# A lower bound on the energy of every unrestricted Hartree–Fock determinant with a given spin projection: 8 electrons in 5 orbitals of NiB⁺ at 1.62 Å

NiB⁺, with its nuclei 1.62 Å apart along z. We keep 8 electrons in 5 localized RHF/def2-TZVP orbitals, and freeze the other 24. Filled in the mean field: 1 = dxy(Ni), 2 = dx²−y²(Ni), 3 = dyz(Ni), 4 = dxz(Ni). Empty: 5 = py(B).

H = Σ h_pq E_pq + ½ Σ (pq|rs) (E_pq E_rs − δ_qr E_ps), where E_pq = a†_p↑ a_q↑ + a†_p↓ a_q↓. It is defined by these rounded integrals, in units of 10 millihartree, with h_pq = h_qp and (pq|rs) = (qp|rs) = (rs|pq). Any others are zero.
h11 = −661, h22 = −661, h33 = −603, h44 = −603, h55 = −307, h35 = 129
(11|11) = 96, (11|22) = 92, (11|33) = 80, (11|44) = 80, (11|55) = 37, (22|22) = 96, (22|33) = 80, (22|44) = 80, (22|55) = 37, (33|33) = 78, (33|44) = 73, (33|55) = 40, (44|44) = 78, (44|55) = 38, (55|55) = 45
(12|12) = 2, (13|13) = 3, (14|14) = 3, (15|15) = 1, (23|23) = 3, (24|24) = 3, (25|25) = 1, (34|34) = 3, (35|35) = 10, (45|45) = 1
(11|35) = −20, (22|35) = −20, (33|35) = −18, (44|35) = −16, (55|35) = 2
(13|15) = −1, (13|24) = 1, (14|23) = −1, (14|25) = 1, (15|24) = −1, (23|25) = −1, (34|45) = −1

Proved bounds are rounded outwards, and the gaps between them come from the printed numbers. Means, estimates and other approximate numbers below are rounded one at a time, so a list of them can miss its exact total in the last digit, and one that shows as zero may just be small.

Let E be the lowest energy of any single determinant with four up and four down electrons, whose orbitals are real combinations of these and may differ between the spins. A self-consistent field calculation finds only a stationary point. The aim is to prove how far below it the global minimum can be.

## The energy as a quadratic polynomial

A determinant is described by a density matrix γ for each spin, which is symmetric, has γ² = γ, and has the number of electrons as its trace. The mean-field determinant |22220⟩ has the energy −2802. If δ↑ and δ↓ are the changes in γ from it, and δ is their sum, the energy changes by exactly
Σ_σ tr F_σ δ_σ + ½ Σ (pq|rs) δ_pq δ_rs − ½ Σ_σ Σ (pr|qs) δ_σpq δ_σrs.
Its Fock matrix F_σpq = h_pq + Σ (pq|rs)(γ↑ + γ↓)_rs − Σ (pr|qs) γ_σrs is
for both spins: F11 = −69, F22 = −69, F33 = −68, F44 = −68, F55 = −16, F35 = 2
The exchange term makes this polynomial non-convex. But we may add Σ_σ tr Λ_σ (γ_σ² − γ_σ) for any symmetric matrices Λ, as that is zero for every determinant. It adds tr Λ δ² to the quadratic part. If that makes it positive definite, completing the square gives a lower bound. We settle for the first such bound that comes within 2 millihartree of our upper bound, if one does.

## The natural multipliers

To cancel the linear terms among the filled orbitals and among the empty ones, take Λ = γ (μ − F) γ + (1 − γ)(F − μ)(1 − γ), where μ is free because the trace of δ_σ is zero. That leaves only the elements of F between filled and empty orbitals, which vanish at a stationary point. Choose μ to make the quadratic part as positive as possible:
for both spins, μ = −28: Λ11 = 41, Λ22 = 41, Λ33 = 40, Λ44 = 40, Λ55 = 12

Two kinds of change are most likely to make the quadratic part negative, because they move the two spins oppositely and so cost no Coulomb energy. Let Δ = F_aa − F_ii, averaged over the spins that move. Rotating a filled orbital i towards an empty one a, with δ↑_ia = −δ↓_ia = x, gives 2x² (Δ − (ii|aa) − (ia|ia)). Moving occupation, with δ↑_aa = −δ↑_ii = −δ↓_aa = δ↓_ii = x, gives 2x² (Δ − ½ (ii|ii) − ½ (aa|aa) + (ia|ia)).

| i → a | Δ | bracket for rotating | bracket for moving occupation |
| --- | --- | --- | --- |
| 1 → 5 | 53 | 15 | −16.5 |
| 2 → 5 | 53 | 15 | −16.5 |
| 3 → 5 | 52 | 2 | 0.5 |
| 4 → 5 | 52 | 13 | −8.5 |

Here the quadratic part isn't positive. Its lowest eigenvalue, for tr δ↑² + tr δ↓² = 1, is about −9.6. For example, with the nonzero elements
δ↑11 = 1, δ↑22 = 1, δ↑33 = 1, δ↑44 = 1, δ↑55 = −4, δ↓11 = −1, δ↓22 = −1, δ↓33 = −1, δ↓44 = −1, δ↓55 = 4
it is −290. Either there is a lower determinant, or these multipliers are too weak to show that there isn't.

## A lower determinant

Going downhill numerically from 40 random starts, and keeping the lowest result, leads to these orbitals, as unnormalized combinations of orbitals 1 to 5:
for both spins: (1, 0, 0, 0, 0), (0, 1, 0, 0, 0), (0, 0, 1, 0, −0.05) and (0, 0, 0, 1, 0)
Its occupations are about (2.00, 2.00, 2.00, 2.00, 0.00), and its mean of S² is about 0.00. Evaluating its energy exactly gives E ≤ −2802.19, which is about 0.19 below the mean field.

Its Fock matrix, which the working uses unrounded, has these elements, apart from any that round to zero:
for both spins: F11 = −65.3, F22 = −65.3, F33 = −66.2, F44 = −65.1, F55 = −16.3, F35 = 2.5

With the same rule for Λ about this determinant, the best choice is μ = −28 for both spins.

The quadratic part's lowest eigenvalue is then about −11, which isn't enough.

## Using the limits on the occupations

So far nothing says directly that each occupation lies between 0 and 1. The term (pp|pp) δ↑_pp δ↓_pp can then be negative even for a filled or an empty orbital, by taking one spin's occupation outside that range. But γ↑_pp γ↓_pp and (1 − γ↑_pp)(1 − γ↓_pp) are nonnegative, so we may subtract multiples of them, which cancels part of that term. Tuning for the most positive quadratic part, with a penalty on large multiples, and then rounding, subtract
27(1 − γ↑33)(1 − γ↓33) + 34 γ↑55 γ↓55

With the same rule for Λ about this determinant, the best choice is μ = −21 for both spins.

The quadratic part's lowest eigenvalue is then about −5.2, which isn't enough.

## Tuning all the multipliers

Large enough multipliers always make the quadratic part positive, but they leave a linear term, and completing the square then costs something. Tuning all the multipliers numerically for the best bound, with a safety margin so that the quadratic part stays positive when they are rounded, gives
for both spins: Λ11 = 47.2, Λ22 = 47.2, Λ33 = 55.3, Λ44 = 42.2, Λ55 = 10.3, Λ35 = −2.2
and, in place of any earlier ones, the nonnegative products to subtract are 4.1(1 − γ↑11)(1 − γ↓11) + 4.1(1 − γ↑22)(1 − γ↓22) + 12.5(1 − γ↑44)(1 − γ↓44) + 27.8 γ↑55 γ↓55.

An exact Cholesky factorization shows that the quadratic part is positive definite on traceless δ↑ and δ↓. Its lowest eigenvalue, for tr δ↑² + tr δ↓² = 1, is about 0.099. Completing the square on the linear terms that remain puts the polynomial's minimum at most 3.48 below −2802.19, so E ≥ −2805.67.

That leaves room for a lower determinant, so we try 260 more random starts, but they do no better than the first 40.

## Result

So −2805.67 ≤ E ≤ −2802.19 is proved for this Hamiltonian. No such determinant is more than 3.48 below the one that was found.

# The same method for 8 electrons in 5 orbitals of NiB⁺ at 1.84 Å

NiB⁺, with its nuclei 1.84 Å apart along z. We keep 8 electrons in 5 localized RHF/def2-TZVP orbitals, and freeze the other 24. Filled in the mean field: 1 = dxy(Ni), 2 = dx²−y²(Ni), 3 = dyz(Ni), 4 = dxz(Ni). Empty: 5 = py(B).

H = Σ h_pq E_pq + ½ Σ (pq|rs) (E_pq E_rs − δ_qr E_ps), where E_pq = a†_p↑ a_q↑ + a†_p↓ a_q↓. It is defined by these rounded integrals, in units of 10 millihartree, with h_pq = h_qp and (pq|rs) = (qp|rs) = (rs|pq). Any others are zero.
h11 = −695, h22 = −695, h33 = −684, h44 = −684, h55 = −235, h35 = 70
(11|11) = 96, (11|22) = 92, (11|33) = 88, (11|44) = 88, (11|55) = 27, (22|22) = 96, (22|33) = 88, (22|44) = 88, (22|55) = 27, (33|33) = 93, (33|44) = 86, (33|55) = 29, (44|44) = 93, (44|55) = 28, (55|55) = 47
(12|12) = 2, (13|13) = 4, (14|14) = 4, (23|23) = 4, (24|24) = 4, (34|34) = 3, (35|35) = 2
(11|35) = −10, (22|35) = −10, (33|35) = −11, (44|35) = −10, (55|35) = 3
(13|15) = −1, (13|24) = 2, (14|23) = −2, (23|25) = −1, (34|45) = −1

Let E be the lowest energy of any single determinant with four up and four down electrons, whose orbitals are real combinations of these and may differ between the spins.

## The energy as a quadratic polynomial

The mean-field determinant |22220⟩ has the energy −3060.
Its Fock matrix F_σpq = h_pq + Σ (pq|rs)(γ↑ + γ↓)_rs − Σ (pr|qs) γ_σrs is
for both spins: F11 = −73, F22 = −73, F33 = −78, F44 = −78, F55 = −15, F35 = 2

## The natural multipliers

Choose μ to make the quadratic part as positive as possible:
for both spins, μ = −33: Λ11 = 40, Λ22 = 40, Λ33 = 45, Λ44 = 45, Λ55 = 18

| i → a | Δ | bracket for rotating | bracket for moving occupation |
| --- | --- | --- | --- |
| 1 → 5 | 58 | 31 | −13.5 |
| 2 → 5 | 58 | 31 | −13.5 |
| 3 → 5 | 63 | 32 | −5 |
| 4 → 5 | 63 | 35 | −7 |

Here the quadratic part isn't positive. Its lowest eigenvalue, for tr δ↑² + tr δ↓² = 1, is about −7.0. For example, with the nonzero elements
δ↑11 = 1, δ↑22 = 1, δ↑33 = 1, δ↑44 = 1, δ↑55 = −4, δ↓11 = −1, δ↓22 = −1, δ↓33 = −1, δ↓44 = −1, δ↓55 = 4
it is −240. Either there is a lower determinant, or these multipliers are too weak to show that there isn't.

## A lower determinant

Going downhill numerically from 40 random starts, and keeping the lowest result, leads to these orbitals, as unnormalized combinations of orbitals 1 to 5:
for both spins: (1, 0, 0, 0, 0), (0, 1, 0, 0, 0), (0, 0, 1, 0, −0.05) and (0, 0, 0, 1, 0)
Its occupations are about (2.00, 2.00, 2.00, 2.00, 0.00), and its mean of S² is about 0.00. Evaluating its energy exactly gives E ≤ −3060.20, which is about 0.20 below the mean field.

Its Fock matrix, which the working uses unrounded, has these elements, apart from any that round to zero:
for both spins: F11 = −71.4, F22 = −71.4, F33 = −77, F44 = −76.4, F55 = −15.3, F35 = 3.2

With the same rule for Λ about this determinant, the best choice is μ = −32 for both spins.

The quadratic part's lowest eigenvalue is then about −8.2, which isn't enough.

## Using the limits on the occupations

Tuning for the most positive quadratic part, with a penalty on large multiples, and then rounding, subtract
7(1 − γ↑33)(1 − γ↓33) + 72 γ↑55 γ↓55

Use the same rule for Λ. Choose μ to make the quadratic part as positive as possible, and round:
for both spins, μ = −16: Λ11 = 55.4, Λ22 = 55.4, Λ33 = 61, Λ44 = 60.4, Λ55 = 1, Λ35 = −3

An exact Cholesky factorization shows that the quadratic part is positive definite on traceless δ↑ and δ↓. Its lowest eigenvalue, for tr δ↑² + tr δ↓² = 1, is about 8.1. Completing the square on the linear terms that remain puts the polynomial's minimum at most 0.01 below −3060.2, so E ≥ −3060.21.

## Result

So −3060.21 ≤ E ≤ −3060.20 is proved for this Hamiltonian. No such determinant is more than 0.01 below the one that was found.

# The same method for 8 electrons in 5 orbitals of NiB⁺ at 2.95 Å

NiB⁺, with its nuclei 2.95 Å apart along z. We keep 8 electrons in 5 localized RHF/def2-TZVP orbitals, and freeze the other 24. Filled in the mean field: 1 = dxy(Ni), 2 = dx²−y²(Ni), 3 = dyz(Ni), 4 = dxz(Ni). Empty: 5 = py(B).

H = Σ h_pq E_pq + ½ Σ (pq|rs) (E_pq E_rs − δ_qr E_ps), where E_pq = a†_p↑ a_q↑ + a†_p↓ a_q↓. It is defined by these rounded integrals, in units of 10 millihartree, with h_pq = h_qp and (pq|rs) = (qp|rs) = (rs|pq). Any others are zero.
h11 = −746, h22 = −746, h33 = −752, h44 = −752, h55 = −153, h35 = 8
(11|11) = 101, (11|22) = 97, (11|33) = 94, (11|44) = 94, (11|55) = 17, (22|22) = 101, (22|33) = 94, (22|44) = 94, (22|55) = 17, (33|33) = 103, (33|44) = 95, (33|55) = 17, (44|44) = 103, (44|55) = 17, (55|55) = 48
(12|12) = 2, (13|13) = 4, (14|14) = 4, (23|23) = 4, (24|24) = 4, (34|34) = 4
(11|35) = −1, (22|35) = −1, (33|35) = −1, (44|35) = −1
(13|24) = 2, (14|23) = −2

Let E be the lowest energy of any single determinant with four up and four down electrons, whose orbitals are real combinations of these and may differ between the spins.

## The energy as a quadratic polynomial

The mean-field determinant |22220⟩ has the energy −3356.
Its Fock matrix F_σpq = h_pq + Σ (pq|rs)(γ↑ + γ↓)_rs − Σ (pr|qs) γ_σrs is
for both spins: F11 = −85, F22 = −85, F33 = −95, F44 = −95, F55 = −17, F35 = 1

## The natural multipliers

Choose μ to make the quadratic part as positive as possible:
for both spins, μ = −39: Λ11 = 46, Λ22 = 46, Λ33 = 56, Λ44 = 56, Λ55 = 22

| i → a | Δ | bracket for rotating | bracket for moving occupation |
| --- | --- | --- | --- |
| 1 → 5 | 68 | 51 | −6.5 |
| 2 → 5 | 68 | 51 | −6.5 |
| 3 → 5 | 78 | 61 | 2.5 |
| 4 → 5 | 78 | 61 | 2.5 |

Here the quadratic part isn't positive. Its lowest eigenvalue, for tr δ↑² + tr δ↓² = 1, is about −3.5. For example, with the nonzero elements
δ↑11 = 1, δ↑22 = 1, δ↑33 = 1, δ↑44 = 1, δ↑55 = −4, δ↓11 = −1, δ↓22 = −1, δ↓33 = −1, δ↓44 = −1, δ↓55 = 4
it is −108. Either there is a lower determinant, or these multipliers are too weak to show that there isn't.

Going downhill numerically from 40 random starts finds nothing that is even a millihartree lower.

## Using the limits on the occupations

Tuning for the most positive quadratic part, with a penalty on large multiples, and then rounding, subtract
111 γ↑55 γ↓55

Use the same rule for Λ. Choose μ to make the quadratic part as positive as possible, and round:
for both spins, μ = −11: Λ11 = 74, Λ22 = 74, Λ33 = 84, Λ44 = 84, Λ55 = −6

An exact Cholesky factorization shows that the quadratic part is positive definite on traceless δ↑ and δ↓. Its lowest eigenvalue, for tr δ↑² + tr δ↓² = 1, is about 24. Completing the square on the linear terms that remain puts the polynomial's minimum at most 0.04 below −3356, so E ≥ −3356.04.

## Result

So −3356.04 ≤ E ≤ −3356.00 is proved for this Hamiltonian. No such determinant is more than 0.04 below the mean-field one.